Does a sum of classical squares stay positive?

(a) On the line, with [x, p] = i, let H be the Weyl-ordered operator with the symbol h = (x²/2 + p²)² + (1/4)p². Prove or refute the claim H ≥ 0, and enclose E₀, the infimum of ⟨H⟩.
(b) As in (a), with h = (x²/2 + p²)² + (1/2)p².
(c) As in (a), with h = (x²/2 + p²)² + 2p².

Bounds are rounded outwards (lower ones down, upper ones up). Gaps and percentages come from the rounded numbers as printed.

(a) Expanded, h = x⁴/4 + x²p² + p⁴ + p²/4. Weyl ordering turns x²p² into px²p − 1/2. So H = p⁴ + px²p + (1/4)p² + (1/4)x⁴ − 1/2.

H is real, so take ψ real. Products are reduced by parts: ∫fψψ′ = −½∫f′ψ², ∫fψ′ψ″ = −½∫f′ψ′² and ∫fψψ″ = ∫(½f″ψ² − fψ′²).

The squares
  ‖ψ″ − (1/2)x²ψ + (18/25)ψ‖² = ⟨p⁴ + px²p − (36/25)p² + (1/4)x⁴ − (18/25)x² − 301/625⟩
  (169/100)‖ψ′ + (110/169)xψ‖² = ⟨(169/100)p² + (121/169)x² − 11/10⟩
  (17/4225)‖xψ‖² = ⟨(17/4225)x²⟩
add up to ⟨H − 676/625⟩, so E₀ ≥ 676/625 = 1.0816.

The state e^(−x²/3) has ⟨p⁴⟩ = 1/3, ⟨px²p⟩ = 3/4, ⟨p²⟩ = 1/3 and ⟨x⁴⟩ = 27/16, so E₀ ≤ 1/3 + 3/4 + 1/12 + 27/64 − 1/2 = 209/192 < 1.0886.

So 1.0816 ≤ E₀ ≤ 1.0886, a gap of 0.64% of |E₀|. Numerically (uncertified) E₀ ≈ 1.08712. On the same scale the lower bound misses it by 0.51%, and the upper by 0.14%. The claim holds here. It can fail: the symbol x²p² gives px²p − 1/2, whose infimum is −1/4.

(b) Expanded, h = x⁴/4 + x²p² + p⁴ + p²/2. So H = p⁴ + px²p + (1/2)p² + (1/4)x⁴ − 1/2.

The squares
  ‖ψ″ − (1/2)x²ψ + (7/10)ψ‖² = ⟨p⁴ + px²p − (7/5)p² + (1/4)x⁴ − (7/10)x² − 51/100⟩
  (19/10)‖ψ′ + (23/38)xψ‖² = ⟨(19/10)p² + (529/760)x² − 23/20⟩
  (3/760)‖xψ‖² = ⟨(3/760)x²⟩
add up to ⟨H − 29/25⟩, so E₀ ≥ 29/25 = 1.16.

The state e^(−x²/3) has ⟨p⁴⟩ = 1/3, ⟨px²p⟩ = 3/4, ⟨p²⟩ = 1/3 and ⟨x⁴⟩ = 27/16, so E₀ ≤ 1/3 + 3/4 + 1/6 + 27/64 − 1/2 = 75/64 < 1.17188.

So 1.16000 ≤ E₀ ≤ 1.17188, a gap of 1.0% of |E₀|. Numerically (uncertified) E₀ ≈ 1.171857. On the same scale the lower bound misses it by 1.0%, and the upper by 0.0020%. The claim holds here.

(c) Expanded, h = x⁴/4 + x²p² + p⁴ + 2p². So H = p⁴ + px²p + 2p² + (1/4)x⁴ − 1/2.

The squares
  ‖ψ″ − (1/2)x²ψ + (4/5)ψ‖² = ⟨p⁴ + px²p − (8/5)p² + (1/4)x⁴ − (4/5)x² − 9/25⟩
  (18/5)‖ψ′ + (7/15)xψ‖² = ⟨(18/5)p² + (98/125)x² − 42/25⟩
  (2/125)‖xψ‖² = ⟨(2/125)x²⟩
add up to ⟨H − 77/50⟩, so E₀ ≥ 77/50 = 1.54.

Mixing xψ′ into the squares does better:
  ‖ψ″ + (1/2)x²ψ + (7/5)xψ′ + (17/30)ψ‖² = ⟨p⁴ + (24/25)px²p − (38/15)p² + (1/4)x⁴ − (23/15)x² + 19/36⟩
  (1/25)‖xψ′ + (1/6)ψ‖² = ⟨(1/25)px²p − 1/180⟩
  (68/15)‖ψ′ + (79/136)xψ‖² = ⟨(68/15)p² + (6241/4080)x² − 79/30⟩
  (1/272)‖xψ‖² = ⟨(1/272)x²⟩
These add up to ⟨H − 29/18⟩, so E₀ ≥ 29/18 > 1.6111.

The state e^(−3x²/10) has ⟨p⁴⟩ = 27/100, ⟨px²p⟩ = 3/4, ⟨p²⟩ = 3/10 and ⟨x⁴⟩ = 25/12, so E₀ ≤ 27/100 + 3/4 + 3/5 + 25/48 − 1/2 = 1969/1200 < 1.6409.

So 1.6111 ≤ E₀ ≤ 1.6409, a gap of 1.8% of |E₀|. Numerically (uncertified) E₀ ≈ 1.63938. On the same scale the lower bounds 1.5400 and 1.6111 miss it by 6.1% and 1.7%, and the upper by 0.093%. The claim holds here.